Which excitation classes a density-matrix bound needs: disulfur monoxide (SSO), (8e, 7o)

The model geometry is Cs, with these bond lengths in Å: S1–O 1.47; S1–S2 1.90. Angle: S2–S1–O 118°. H is the Coulomb Hamiltonian of 8 electrons in the 7 natural orbitals of a ¹A′ CASSCF/def2-TZVP solution, with 16 inner orbitals (14 a′, 2 a″) kept full. This finite model is defined by its integrals in double precision, and its lower bounds say nothing about the continuum.

Orbitals (Cs labels; main atomic weights):
1 (a″): π(S1–O, S1–S2); S1 3p 53%, S2 3p 36%
2 (a′): σ(S1–O, S1–S2); S1 3p 42%, S2 3p 28%
3 (a′): σ(S1–O, S1–S2); O 2p 50%, S2 3p 26%
4 (a″): nonbonding π; O 2p 62%, S2 3p 33%
5 (a″): π*(S1–O, S1–S2); S1 3p 43%, S2 3p 27%
6 (a′): σ*(S1–O, S1–S2); S1 3p 30%, S2 3p 23%, S1 3s 17%
7 (a′): σ*(S1–O, S1–S2); S1 3p 34%, S2 3p 20%, non-valence 29%

The determinant Φ with occupations |2222000⟩ lies at −869.9236 hartree. E is H's lowest singlet eigenvalue, in millihartree (mEh) from there, and −E will be called the correlation energy. If operators are sorted by whether each index is filled or empty in Φ, which classes tighten the lower bound?

Energy bounds are rounded outwards (lower ones down, upper ones up). The gaps and percentages that follow come from the printed numbers.

⟨H⟩ is linear in the one- and two-electron density matrices (the moments), so its minimum under conditions that every state obeys is a lower bound, here certified in interval arithmetic. The minimizing moments are called the optimum. With annihilators a, occupations n = a†a and their total N, ⟨B†B⟩ ≥ 0 for any linear combination B of monomials aa (D), a†a† (Q) or a†a (G). For aaa (T1) or a†aa (T2), the three-electron terms cancel in ⟨B†B + BB†⟩ ≥ 0. The moments are spin-invariant, and obey the sum rules ⟨X(N − 8)⟩ = ⟨XS_z⟩ = 0 for X = 1 or a†a.

Full CI (254 ¹A′ functions) gives a state Ψ with the leading weights |2222000⟩ 0.923, |2220200⟩ 0.031, |2211110⟩ 0.013, |1122110⟩ 0.0052, |2112011⟩ 0.0046, |0222200⟩ 0.0040 and occupations 1.980, 1.978, 1.967, 1.917, 0.102, 0.040, 0.017. Ψ proves E ≤ −101.930 and is numerically exact, so a lower bound's gap to that is its own slack. DQG gives E ≥ −109.25 in 0.2 s, a gap of 7.32 mEh, or 7.2% of the correlation energy.

Write o for an annihilator on the filled orbitals 1, 2, 3 and 4, and v for one on the empty 5, 6 and 7. The column Φ has ⟨B†B⟩, or ⟨B†B + BB†⟩, in Φ for a monomial B on distinct spin orbitals. Moments are uncertified. Barring one class of monomials from the B of DQG gives:
class | monomials | Φ | E ≥ without it | factor on the gap
oo (D) | C(8,2) = 28 | 1 | −110.85 | ×1.22
ov (D) | 8×6 = 48 | 0 | −109.58 | ×1.05
vv (D) | C(6,2) = 15 | 0 | −110.85 | ×1.22
o†o† (Q) | C(8,2) = 28 | 0 | −116.37 | ×1.97
o†v† (Q) | 8×6 = 48 | 0 | −113.18 | ×1.54
v†v† (Q) | C(6,2) = 15 | 1 | −115.98 | ×1.92
o†o (G) | 8×8 = 64 | 0 | −191.9 | ×12.3
o†v (G) | 8×6 = 48 | 0 | −349 | ×33.8
v†o (G) | 6×8 = 48 | 1 | −339 | ×32.4
v†v (G) | 6×6 = 36 | 0 | −203.3 | ×13.8

Without oo, the optimum violates D, for example on orbitals 4 [nonbonding π], 5 [π*(S1–O, S1–S2)] and 6 [σ*(S1–O, S1–S2)]. Take B₁ = a₄↓a₄↑, B₂ = a₅↓a₅↑ and B₃ = a₆↓a₆↑.
rounded mean of | Ψ | optimum
B₁†B₁ = n₄↑n₄↓ | 0.9497 | 0.9481
B₂†B₂ = n₅↑n₅↓ | 0.0381 | 0.0441
B₃†B₃ = n₆↑n₆↓ | 0.0068 | 0.0075
B₁†B₂ = a†₄↑a†₄↓a₅↓a₅↑ | −0.1726 | −0.1855
B₁†B₃ = a†₄↑a†₄↓a₆↓a₆↑ | −0.0106 | −0.0265
B₂†B₃ = a†₅↑a†₅↓a₆↓a₆↑ | 0.0037 | −0.0069
For B = B₁ + 4B₂ + 4B₃, the last column gives ⟨B†B⟩ = 0.9481 + 16×0.0441 + 16×0.0075 − 8×0.1855 − 8×0.0265 − 32×0.0069 = −0.1431, against 0.3209 in Ψ.

Without o†o†, the optimum violates Q, for example on orbitals 1 [π(S1–O, S1–S2)], 4 [nonbonding π] and 5 [π*(S1–O, S1–S2)]. Take B₁ = a†₅↑a†₅↓, B₂ = a†₄↑a†₄↓ and B₃ = a†₁↑a†₁↓.
rounded mean of | Ψ | optimum
B₁†B₁ = (1−n₅↑)(1−n₅↓) = 1 − n₅↑ − n₅↓ + n₅↑n₅↓ | 0.936 | 0.918
B₂†B₂ = (1−n₄↑)(1−n₄↓) = 1 − n₄↑ − n₄↓ + n₄↑n₄↓ | 0.033 | 0.035
B₃†B₃ = (1−n₁↑)(1−n₁↓) = 1 − n₁↑ − n₁↓ + n₁↑n₁↓ | 0.005 | 0.006
B₁†B₂ = a₅↓a₅↑a†₄↑a†₄↓ = a†₄↑a†₄↓a₅↓a₅↑ | −0.173 | −0.201
B₁†B₃ = a₅↓a₅↑a†₁↑a†₁↓ = a†₁↑a†₁↓a₅↓a₅↑ | −0.062 | −0.114
B₂†B₃ = a₄↓a₄↑a†₁↑a†₁↓ = a†₁↑a†₁↓a₄↓a₄↑ | 0.011 | −0.019
For B = B₁ + 2B₂ + 2B₃, the last column gives ⟨B†B⟩ = 0.918 + 4×0.035 + 4×0.006 − 4×0.201 − 4×0.114 − 8×0.019 = −0.330, against 0.236 in Ψ.

Without o†v, the optimum violates G, for example on orbitals 3 [σ(S1–O, S1–S2)], 4 [nonbonding π], 5 [π*(S1–O, S1–S2)] and 6 [σ*(S1–O, S1–S2)]. Take B₁ = a†₅↓a₄↓, B₂ = a†₄↑a₅↑ and B₃ = a†₃↑a₆↑.
rounded mean of | Ψ | optimum
B₁†B₁ = n₄↓(1−n₅↓) = n₄↓ − n₄↓n₅↓ | 0.948 | 0.862
B₂†B₂ = (1−n₄↑)n₅↑ = n₅↑ − n₄↑n₅↑ | 0.041 | 0.095
B₃†B₃ = (1−n₃↑)n₆↑ = n₆↑ − n₃↑n₆↑ | 0.011 | 0.074
B₁†B₂ = a†₄↓a₅↓a†₄↑a₅↑ = a†₄↑a†₄↓a₅↓a₅↑ | −0.173 | −0.279
B₁†B₃ = a†₄↓a₅↓a†₃↑a₆↑ = −a†₃↑a†₄↓a₆↑a₅↓ | −0.062 | −0.220
B₂†B₃ = a†₅↑a₄↑a†₃↑a₆↑ = −a†₃↑a†₅↑a₆↑a₄↑ | 0.015 | −0.001
For B = B₁ + 2B₂ + 2B₃, the last column gives ⟨B†B⟩ = 0.862 + 4×0.095 + 4×0.074 − 4×0.279 − 4×0.220 − 8×0.001 = −0.466, against 0.336 in Ψ.

Now add one three-index class to DQG. An eigenvalue is the least value of a condition's mean square over B with coefficients of norm 1, here at the DQG optimum (– if above −10⁻⁵).
class | monomials | Φ | eigenvalue | E ≥ | gap closed
ooo (T1) | C(8,3) = 56 | 1 | – | −109.25 | 0%
oov (T1) | C(8,2)×6 = 168 | 0 | −0.0052 | −107.69 | 21%
ovv (T1) | 8×C(6,2) = 120 | 0 | −0.0045 | −108.21 | 14%
vvv (T1) | C(6,3) = 20 | 1 | – | −109.25 | 0%
o†oo (T2) | 8×C(8,2) = 224 | 0 | – | −109.25 | 0%
o†ov (T2) | 8×8×6 = 384 | 0 | −0.0055 | −107.35 | 26%
o†vv (T2) | 8×C(6,2) = 120 | 1 | – | −109.25 | 0%
v†oo (T2) | 6×C(8,2) = 168 | 1 | – | −109.25 | 0%
v†ov (T2) | 6×8×6 = 288 | 0 | −0.0039 | −108.22 | 14%
v†vv (T2) | 6×C(6,2) = 90 | 0 | – | −109.25 | 0%

Within o†ov, the DQG optimum violates T2, for example on orbitals 1 [π(S1–O, S1–S2)], 3 [σ(S1–O, S1–S2)], 4 [nonbonding π], 5 [π*(S1–O, S1–S2)] and 6, 7 [σ*(S1–O, S1–S2)]. Take B₁ = a†₄↓a₅↑a₃↓, B₂ = a†₄↓a₇↓a₁↑ and B₃ = a†₄↓a₆↓a₄↑ (braces are anticommutators).
rounded mean of | Ψ | DQG
{B₁†, B₁} = n₃↓(1−n₄↓)n₅↑ + (1−n₃↓)n₄↓(1−n₅↑) = n₄↓ − n₃↓n₄↓ + n₃↓n₅↑ − n₄↓n₅↑ | 0.0399 | 0.0451
{B₂†, B₂} = n₁↑(1−n₄↓)n₇↓ + (1−n₁↑)n₄↓(1−n₇↓) | 0.0088 | 0.0069
{B₃†, B₃} = n₄↑(1−n₄↓)n₆↓ + (1−n₄↑)n₄↓(1−n₆↓) | 0.0075 | 0.0041
{B₁†, B₂} = [(1−n₄↓) + n₄↓]a†₃↓a†₅↑a₇↓a₁↑ = a†₃↓a†₅↑a₇↓a₁↑ | 0.0039 | 0.0054
{B₁†, B₃} = [(1−n₄↓) + n₄↓]a†₃↓a†₅↑a₆↓a₄↑ = a†₃↓a†₅↑a₆↓a₄↑ | −0.0121 | −0.0134
{B₂†, B₃} = [(1−n₄↓) + n₄↓]a†₁↑a†₇↓a₆↓a₄↑ = a†₁↑a†₇↓a₆↓a₄↑ | 0.0013 | 0.0017
For B = B₁ − B₂ + 3B₃, the last column gives ⟨B†B + BB†⟩ = 0.0451 + 0.0069 + 9×0.0041 − 2×0.0054 − 6×0.0134 − 6×0.0017 = −0.0125, against 0.0280 in Ψ. Alone, this 3×3 block gives E ≥ −109.22, closing 0.4% of the gap.

Two classes in the same B also bring their cross terms. The best six of the 21 pairs within T1 or T2:
pair | their separate shares | E ≥ | gap closed
o†ov with v†ov | 26% and 14% | −106.37 | 39%
o†ov with v†vv | 26% and 0% | −106.39 | 39%
o†ov with v†oo | 26% and 0% | −106.43 | 39%
o†oo with v†ov | 0% and 14% | −106.59 | 36%
oov with ovv | 21% and 14% | −106.61 | 36%
o†oo with o†ov | 0% and 26% | −106.76 | 34%

Across o†ov and v†ov, the DQG optimum violates T2, for example on orbitals 1 [π(S1–O, S1–S2)], 2 [σ(S1–O, S1–S2)], 5 [π*(S1–O, S1–S2)] and 6 [σ*(S1–O, S1–S2)]. Take B₁ = a†₂↓a₆↑a₁↑, B₂ = a†₅↓a₅↑a₁↑ and B₃ = a†₁↓a₅↑a₁↑.
rounded mean of | Ψ | DQG
{B₁†, B₁} = n₁↑(1−n₂↓)n₆↑ + (1−n₁↑)n₂↓(1−n₆↑) = n₂↓ − n₁↑n₂↓ + n₁↑n₆↑ − n₂↓n₆↑ | 0.0108 | 0.0160
{B₂†, B₂} = n₁↑n₅↑(1−n₅↓) + (1−n₁↑)(1−n₅↑)n₅↓ | 0.0086 | 0.0091
{B₃†, B₃} = n₁↑(1−n₁↓)n₅↑ + (1−n₁↑)n₁↓(1−n₅↑) | 0.0012 | 0.0009
{B₁†, B₂} = −[n₁↑ + (1−n₁↑)]a†₅↓a†₆↑a₅↑a₂↓ = −a†₅↓a†₆↑a₅↑a₂↓ | 0.0000 | −0.0006
{B₁†, B₃} = −[n₁↑ + (1−n₁↑)]a†₁↓a†₆↑a₅↑a₂↓ = −a†₁↓a†₆↑a₅↑a₂↓ | −0.0017 | −0.0037
{B₂†, B₃} = −[n₁↑n₅↑ − (1−n₁↑)(1−n₅↑)]a†₁↓a₅↓ = (1 − n₁↑ − n₅↑)a†₁↓a₅↓ | −0.0018 | −0.0026
For B = B₁ + B₂ + 3B₃, the last column gives ⟨B†B + BB†⟩ = 0.0160 + 0.0091 + 9×0.0009 − 2×0.0006 − 6×0.0037 − 6×0.0026 = −0.0058, against 0.0092 in Ψ. Alone, this 3×3 block gives E ≥ −109.23, closing 0.3% of the gap.

Across o†ov and v†vv, the DQG optimum violates T2, for example on orbitals 4 [nonbonding π], 5 [π*(S1–O, S1–S2)] and 6 [σ*(S1–O, S1–S2)]. Take B₁ = a†₆↓a₆↑a₅↑ and B₂ = a†₄↓a₅↑a₄↑.
rounded mean of | Ψ | DQG
{B₁†, B₁} = n₅↑n₆↑(1−n₆↓) + (1−n₅↑)(1−n₆↑)n₆↓ = n₆↓ + n₅↑n₆↑ − n₅↑n₆↓ − n₆↑n₆↓ | 0.0103 | 0.0071
{B₂†, B₂} = n₄↑(1−n₄↓)n₅↑ + (1−n₄↑)n₄↓(1−n₅↑) | 0.0013 | 0.0011
{B₁†, B₂} = −[n₅↑ + (1−n₅↑)]a†₄↓a†₆↑a₆↓a₄↑ = −a†₄↓a†₆↑a₆↓a₄↑ | −0.0013 | −0.0036
In the last column the cross term's size exceeds the Cauchy–Schwarz limit √(0.0071×0.0011) = 0.0028. For B = B₁ + 2B₂, ⟨B†B + BB†⟩ = 0.0071 + 4×0.0011 − 4×0.0036 = −0.0029, against 0.0103 in Ψ. Alone, this 2×2 block gains next to nothing.

From the best pair, classes are added according to the eigenvalue that they expose at the last optimum.
added | eigenvalue | spin-adapted operators | E ≥ | gap over −E | DQG gap closed | seconds
o†ov, v†ov | −0.0060 | 252 | −106.37 | 4.4% | 39% | 0.5
v†oo | −0.0021 | 318 | −105.32 | 3.3% | 54% | 1.0
v†vv | −0.0012 | 354 | −104.31 | 2.3% | 67% | 1.1
o†oo | −0.00088 | 442 | −103.003 | 1.1% | 85% | 1.7
o†vv | −0.00036 | 490 | −102.436 | 0.50% | 93% | 1.9
ooo, oov, ovv, vvv | not calculated | 637 | −102.436 | 0.50% | 93% | 2.1

With 40% of the operators, o†ov and v†ov bring 42% of what all of T1 and T2 bring.